4-state Potts model on the hexagonal lattice of chains, with J₁, J₂, J₃ and J₄

The infinite hexagonal lattice of chains consists of the integer points (x, y, z), with metric R² = 3x² + 3xy + 3y² + 2z². Each site has one of 4 colours s, and H = Σ J δ(sᵢ, sⱼ), counting each pair once, with couplings labelled by symmetry class.

class | R² | example | pairs per site
1 | 2 | (0,0,0) to (0,0,1) | 1
2 | 3 | (0,0,0) to (1,0,0) | 3
3 | 5 | (0,0,0) to (1,0,1) | 6
4 | 8 | (0,0,0) to (0,0,2) | 1

Bound the ground-state energy per site, E₀, for (J₁, J₂, J₃, J₄) = (10, 9, 5, 10), (−10, 10, 9, 9), (4, 3, 4, −4) and (4, 3, 3, 4).

With spatial averages P = ⟨δ(sᵢ, sⱼ)⟩, the energy per site is E = J₁P₁ + 3J₂P₂ + 6J₃P₃ + J₄P₄. An inequality that holds in every state of a small cluster can be averaged over all the cluster's symmetry images. That makes it a linear constraint on these moments in any configuration, periodic or not. Below, a, b, c, … are the values on a cluster's sites, in order, and brackets give the classes of their pairs. Each step adds a constraint that the last optimum violates, and minimizes E again. The steps were picked from a wider search, with the final certificate known.

For (10, 9, 5, 10), E = 10P₁ + 27P₂ + 30P₃ + 10P₄. Term by term, E ≥ 0 at the moments (P₁, P₂, P₃, P₄) = (0, 0, 0, 0).
On the 5-site cluster a (0,0,0), b (1,0,0), c (0,1,0), d (0,0,1), e (1,0,1) [ad, be in class 1; ab, ac, bc, de in 2; ae, bd, cd, ce in 3], unit weights give ⟨Σ N²⟩ = 5 + 4P₁ + 8P₂ + 8P₃ ≥ 4+1+1+1, or L₁ = −1 + 2P₁ + 4P₂ + 4P₃ ≥ 0. Here N is the total weight of the sites of one colour, and 4 integers with a given sum have the least Σ N² when as equal as possible. It was −1 at the last optimum; now linear programming gives E ≥ 5 at (1/2, 0, 0, 0).
On the 6-site cluster a (0,0,0), b (1,0,0), c (0,1,0), d (0,0,1), e (1,0,1), f (0,1,1) [ad, be, cf in 1; ab, ac, bc, de, df, ef in 2; ae, af, bd, bf, cd, ce in 3], unit weights give ⟨Σ N²⟩ = 6 + 6P₁ + 12P₂ + 12P₃ ≥ 4+4+1+1, or L₂ = −2 + 3P₁ + 6P₂ + 6P₃ ≥ 0. It was −1/2; now E ≥ 20/3 at (2/3, 0, 0, 0).
On (0,0,0), (0,0,1), (0,0,2) [ab, bc in 1; ac in 4], weights 1, −1, 1 give ⟨Σ N²⟩ = 3 − 4P₁ + 2P₄ ≥ 1, or L₃ = 1 − 2P₁ + P₄ ≥ 0. It was −1/3; now E ≥ 29/4 at (1/2, 1/12, 0, 0).
On a (0,0,−1), b (0,0,0), c (1,0,0), d (0,0,1) [ab, bd in 1; bc in 2; ac, cd in 3; ad in 4], weights 1, −1, 1, 1 give ⟨Σ N²⟩ = 4 − 4P₁ − 2P₂ + 4P₃ + 2P₄ ≥ 1+1, or L₄ = 1 − 2P₁ − P₂ + 2P₃ + P₄ ≥ 0. It was −1/12; now E ≥ 22/3 at (1/2, 1/18, 1/36, 0).
On the tetrahedron a (1,0,0), b (0,1,0), c (0,0,1), d (0,0,2) [cd in 1; ab in 2; ac, bc in 3; ad, bd in a further class 6, with R² = 11], weights 1, 1, 1, −1 give ⟨Σ N²⟩ = 4 − 2P₁ + 2P₂ + 4P₃ − 4P₆ ≥ 1+1, or 1 − P₁ + P₂ + 2P₃ − 2P₆ ≥ 0. On a (0,0,0), b (1,0,0), c (0,1,1), d (0,0,2), e (1,0,2) [ab, de in 2; ac, bc, cd, ce in 3; ad, be in 4; ae, bd in 6], unit weights give ⟨Σ N²⟩ = 5 + 4P₂ + 8P₃ + 4P₄ + 4P₆ ≥ 4+1+1+1, or −1 + 2P₂ + 4P₃ + 2P₄ + 2P₆ ≥ 0. Adding these two cancels P₆ and leaves L₅ = −P₁ + 3P₂ + 6P₃ + 2P₄ ≥ 0. It was −1/6; now E ≥ 15/2 at (1/2, 0, 1/12, 0).
The certificate is E − 15/2 = 4L₂ + (1/2)L₃ + L₅ + (15/2)P₄, in which no term is negative. From above, a search of periodic cells suggests colour 1 where 2x + y + 3z ≡ 0, 3 mod 8; colour 2 for 4, 7; colour 3 for 1, 6; otherwise colour 4 (8-site cell). Per cell 4 of 8, 0 of 24, 4 of 48 and 0 of 8 pairs are alike, which matches the optimum, so E₀ = 15/2.
Relative to the ordering energy (a uniformly random configuration’s energy minus this one’s), 77/4 − 15/2 = 47/4, the gap went 64%, 21%, 7.1%, 2.1%, 1.4%, 0, and dropping one constraint reopens it to 16% (L₂) or 1.4% (L₅). Dropping just L₃ costs nothing. As P₂ = (1/3)L₂ + (2/3)L₃ − (1/3)L₅, and P₂ ≥ 0 always, any configuration within ε of E₀ has 0 ≤ P₂ ≤ (4/3)ε.

For (−10, 10, 9, 9), E = −10P₁ + 30P₂ + 54P₃ + 9P₄. With L₁ to L₅, E ≥ −11/3 at (2/3, 0, 0, 1/3).
The certificate is E + 11/3 = (11/3)L₃ + (8/3)L₅ + 22P₂ + 38P₃. Take colour 1 where 4x − 4y − z ≡ 0, 1, 2 mod 12; colour 2 for 9, 10, 11; colour 3 for 3, 4, 5; otherwise colour 4 (12-site cell). Per cell 8 of 12, 0 of 36, 0 of 72 and 4 of 12 pairs are alike, which matches the optimum, so E₀ = −11/3.
For general couplings the multipliers are (−2J₁ − J₄)/3 on L₃, (J₁ + 2J₄)/3 on L₅, 3J₂ − J₁ − 2J₄ on P₂ and 6J₃ − 2J₁ − 4J₄ on P₃. Varying J₃ alone, the proof holds for J₃ ≥ 8/3. Below 8/3 the structure is beaten by colour 1 where 2x + y + 3z ≡ 0, 3 mod 8; colour 2 for 4, 7; colour 3 for 1, 6; otherwise colour 4 (8-site cell), with moments (1/2, 0, 1/12, 0).

For (4, 3, 4, −4), E = 4P₁ + 9P₂ + 24P₃ − 4P₄. With L₁ to L₅, E ≥ −4/3 at (2/3, 0, 0, 1).
The certificate is E + 4/3 = (4/3)L₂ + P₂ + 16P₃ + 4(1 − P₄). Take colour 1 where 2x − 2y + 3z ≡ 0 mod 6; colour 2 for 3; colour 3 for 1, 4; otherwise colour 4 (6-site cell). Per cell 4 of 6, 0 of 18, 0 of 36 and 6 of 6 pairs are alike, which matches the optimum, so E₀ = −4/3.
Relative to the ordering energy, 33/4 + 4/3 = 115/12, dropping one constraint reopens the gap to 7.0% (L₂). The simpler choice of colour 1 at (0,0,0); colour 2 at (0,1,1); colour 3 at (0,0,1); otherwise colour 4, with periods (1,0,0), (0,0,2), (−1,2,0) (4-site cell) has moments (0, 1/3, 0, 1), so the certificate's nonzero term is P₂ = 1/3, and it lies 1/3 above the lower bound.

For (4, 3, 3, 4), E = 4P₁ + 9P₂ + 18P₃ + 4P₄. With L₁ to L₅, E ≥ 14/5 at (2/5, 2/15, 0, 0).
On the tetrahedron a (1,0,0), b (0,1,0), c (0,0,1), d (1,1,2) [ab in 2; ac, bc in 3; ad, bd in 6; cd in a further class 6′, with R² = 11], weights 1, 1, 1, −1 give ⟨Σ N²⟩ = 4 + 2P₂ + 4P₃ − 4P₆ − 2P₆′ ≥ 1+1, or 1 + P₂ + 2P₃ − 2P₆ − P₆′ ≥ 0. On a (0,0,0), b (1,0,0), c (0,0,1), d (0,1,1), e (0,0,2), f (1,0,2) [ac, ce in 1; ab, cd, ef in 2; ad, bc, bd, cf, de, df in 3; ae, bf in 4; af, be in 6], unit weights give ⟨Σ N²⟩ = 6 + 4P₁ + 6P₂ + 12P₃ + 4P₄ + 4P₆ ≥ 4+4+1+1, or −2 + 2P₁ + 3P₂ + 6P₃ + 2P₄ + 2P₆ ≥ 0. On a (0,0,0), b (1,0,0), c (0,1,1), d (1,1,1), e (0,0,2), f (1,0,2) [ab, cd, ef in 2; ac, bc, bd, ce, cf, df in 3; ae, bf in 4; af, be in 6; ad, de in 6′], unit weights give ⟨Σ N²⟩ = 6 + 6P₂ + 12P₃ + 4P₄ + 4P₆ + 4P₆′ ≥ 4+4+1+1, or −2 + 3P₂ + 6P₃ + 2P₄ + 2P₆ + 2P₆′ ≥ 0. Adding these three with weights 2, 1 and 1 cancels P₆ and P₆′ and leaves −2 + 2P₁ + 8P₂ + 16P₃ + 4P₄ ≥ 0, or L₆ = −1 + P₁ + 4P₂ + 8P₃ + 2P₄ ≥ 0. It was −1/15; now E ≥ 17/6 at (1/3, 1/6, 0, 0).
The certificate is E − 17/6 = (7/6)L₂ + (1/2)L₆ + 7P₃ + 3P₄. Take colour 1 where 8x − 8y − z ≡ 0, 1, 5, 6, 11, 19 mod 24; colour 2 for 4, 9, 10, 14, 15, 20; colour 3 for 7, 12, 13, 17, 18, 23; otherwise colour 4 (24-site cell). Per cell 8 of 24, 12 of 72, 0 of 144 and 0 of 24 pairs are alike, which matches the optimum, so E₀ = 17/6.
Relative to the ordering energy, 35/4 − 17/6 = 71/12, the gap went 0.56%, 0, and dropping one constraint reopens it to 9.9% (L₂) or 0.56% (L₆). For general couplings the multipliers are (4J₁ − 3J₂)/6 on L₂, (3J₂ − 2J₁)/2 on L₆, 4J₁ − 9J₂ + 6J₃ on P₃ and 2J₁ − 3J₂ + J₄ on P₄. Varying J₃ alone, the proof holds for J₃ ≥ 11/6.

The searches whose results were kept took 0.4 s.